Three lower bounds compared for a quadratic-plus-quartic potential in three dimensions

(a) A particle in three dimensions has H = −∇² + V with V = r⁴/2 + 2r² (ħ²/2m = 1). E₀ is its lowest energy with angular momentum ℓ = 1. Bound E₀ by a solvable potential, by a factorization and by Temple's inequality.
(b) As in (a), with V = r⁴/2 + 4r².

Bounds are rounded outwards (lower ones down, upper ones up), and energy variances are rounded up. Gaps, percentages and ratios of misses come from the rounded numbers as printed.

(a) Writing ψ = rYf(r), with Y a spherical harmonic, makes f a radial function in 5 dimensions, with ∇²f = f″ + 4f′/r and weight r⁴.

The harmonic potential V₀ = 81r²/25 has levels eₙ = (9/5)(4n + 5). Since
  V − V₀ + 25/32 = r⁴/2 − 31r²/25 + 25/32 = (1/2)(r² − 5/4)² + r²/100 ≥ 0
min–max gives E₀ ≥ 9 − 25/32 = 263/32.

For real W(r), integrating ‖f′ + Wf‖² by parts gives H = A†A + U, with A = d/dr + W and U = V + div W − W², where div W = W′ + 4W/r (it is enough to treat f that vanish near r = 0). As A†A ≥ 0, E₀ ≥ inf U, and a number lies under U if the difference can be written with no negative term. With W = br² + ar, U = (1/2 − b²)r⁴ − 2abr³ + (2 − a²)r² + 6br + 5a, and inf U is largest near a = 1.68 and b = 0.166. For W = 3r²/20 + 17r/10,
  div W = 9r/10 + 17/2 and W² = 9r⁴/400 + 51r³/100 + 289r²/100
  U = 191r⁴/400 − 51r³/100 − 89r²/100 + 9r/10 + 17/2
  U − 42/5 = (r − 5/4)²(191r²/400 + 547r/800 + 369/6400) + (1/64)(r − 31/40)² + 27/51200 ≥ 0
so E₀ ≥ 42/5 = 8.4.

Let E₁ be the next level in this sector. The harmonic potential V₀ = 4r² has levels eₙ = 2(4n + 5). Since
  V − V₀ + 2 = r⁴/2 − 2r² + 2 = (1/2)(r² − 2)² ≥ 0
min–max gives E₁ ≥ 18 − 2 = 16. If E₁ ≥ ρ, then (H − E₀)(H − ρ) ≥ 0, so a state of mean energy η < ρ and variance σ² gives Temple's bounds η − σ²/(ρ − η) ≤ E₀ ≤ η.

For f = (1 + r²/2)φ with φ = e^(−5r²/4), (H − 9)f = (r⁶/4 − 13r⁴/8 + 5r²/2 − 3/2)φ. Averaging over the normalized φ², ⟨rⁿ⁺²⟩/⟨rⁿ⟩ = (n + 5)/5, so ⟨r²⟩ = 1, ⟨r⁴⟩ = 7/5, ⟨r⁶⟩ = 63/25, ⟨r⁸⟩ = 693/125, ⟨r¹⁰⟩ = 9009/625 and ⟨r¹²⟩ = 27027/625. Then
  ‖f‖² = ⟨r⁴/4 + r² + 1⟩ = 7/20 + 1 + 1 = 47/20
  (f, (H − 9)f) = ⟨r⁸/8 − 9r⁶/16 − 3r⁴/8 + 7r²/4 − 3/2⟩ = 693/1000 − 567/400 − 21/40 + 7/4 − 3/2 = −1999/2000
  ‖(H − 9)f‖² = ⟨r¹²/16 − 13r¹⁰/16 + 249r⁸/64 − 71r⁶/8 + 89r⁴/8 − 15r²/2 + 9/4⟩ = 27027/10000 − 117117/10000 + 172557/8000 − 4473/200 + 623/40 − 15/2 + 9/4 = 833/1600
so η = 9 + (−1999/2000)/(47/20) = 40301/4700 and σ² = (833/1600)/(47/20) − (1999/4700)² < 0.0407. Thus E₀ ≥ 40301/4700 − 0.0407/(16 − 40301/4700) > 8.5691.

So 8.5691 ≤ E₀ ≤ 8.5747, a gap of 0.065% of the height above the bottom of the well. Numerically (uncertified) E₀ ≈ 8.57308. On the same scale the lower bounds 8.2187, 8.4000 and 8.5691 miss it by 4.1%, 2.0% and 0.046%, and the upper by 0.019%. Here Temple's inequality comes 0.17308/0.00398 ≈ 43 times closer than the factorization.

(b) The harmonic potential V₀ = 81r²/16 has levels eₙ = (9/4)(4n + 5). Since
  V − V₀ + 289/512 = r⁴/2 − 17r²/16 + 289/512 = (1/2)(r² − 17/16)² ≥ 0
min–max gives E₀ ≥ 45/4 − 289/512 = 5471/512.

With W = br² + ar, U = (1/2 − b²)r⁴ − 2abr³ + (4 − a²)r² + 6br + 5a, and inf U is largest near a = 2.16 and b = 0.124. For W = 19r²/160 + 87r/40,
  div W = 57r/80 + 87/8 and W² = 361r⁴/25600 + 1653r³/3200 + 7569r²/1600
  U = 12439r⁴/25600 − 1653r³/3200 − 1169r²/1600 + 57r/80 + 87/8
  U − 539/50 = r(r − 7/6)²(12439r/25600 + 47401/76800) + (14791/307200)(r − 4/3)² + 451r/552960 + 65/6912 ≥ 0
so E₀ ≥ 539/50 = 10.78.

The harmonic potential V₀ = 25r²/4 has levels eₙ = (5/2)(4n + 5). Since
  V − V₀ + 21/8 = r⁴/2 − 9r²/4 + 21/8 = (1/2)(r² − 9/4)² + 3/32 ≥ 0
min–max gives E₁ ≥ 45/2 − 21/8 = 159/8.

For f = φ = e^(−7r²/6), (H − 35/3)f = (r⁴/2 − 13r²/9)φ. Averaging over the normalized φ², ⟨rⁿ⁺²⟩/⟨rⁿ⟩ = 3(n + 5)/14, so ⟨r²⟩ = 15/14, ⟨r⁴⟩ = 45/28, ⟨r⁶⟩ = 1215/392 and ⟨r⁸⟩ = 40095/5488. Then
  (f, (H − 35/3)f) = ⟨r⁴/2 − 13r²/9⟩ = 45/56 − 65/42 = −125/168
  ‖(H − 35/3)f‖² = ⟨r⁸/4 − 13r⁶/9 + 169r⁴/81⟩ = 40095/21952 − 1755/392 + 845/252 = 138815/197568
so η = 35/3 − 125/168 = 1835/168 and σ² = 138815/197568 − (125/168)² = 460/3087. Thus E₀ ≥ 1835/168 − (460/3087)/(159/8 − 1835/168) > 10.9059.

So 10.9059 ≤ E₀ ≤ 10.9227, a gap of 0.15% of the height above the bottom of the well. Numerically (uncertified) E₀ ≈ 10.91551. On the same scale the lower bounds 10.6855, 10.7800 and 10.9059 miss it by 2.1%, 1.2% and 0.088%, and the upper by 0.066%. Here Temple's inequality comes 0.13551/0.00961 ≈ 14 times closer than the factorization.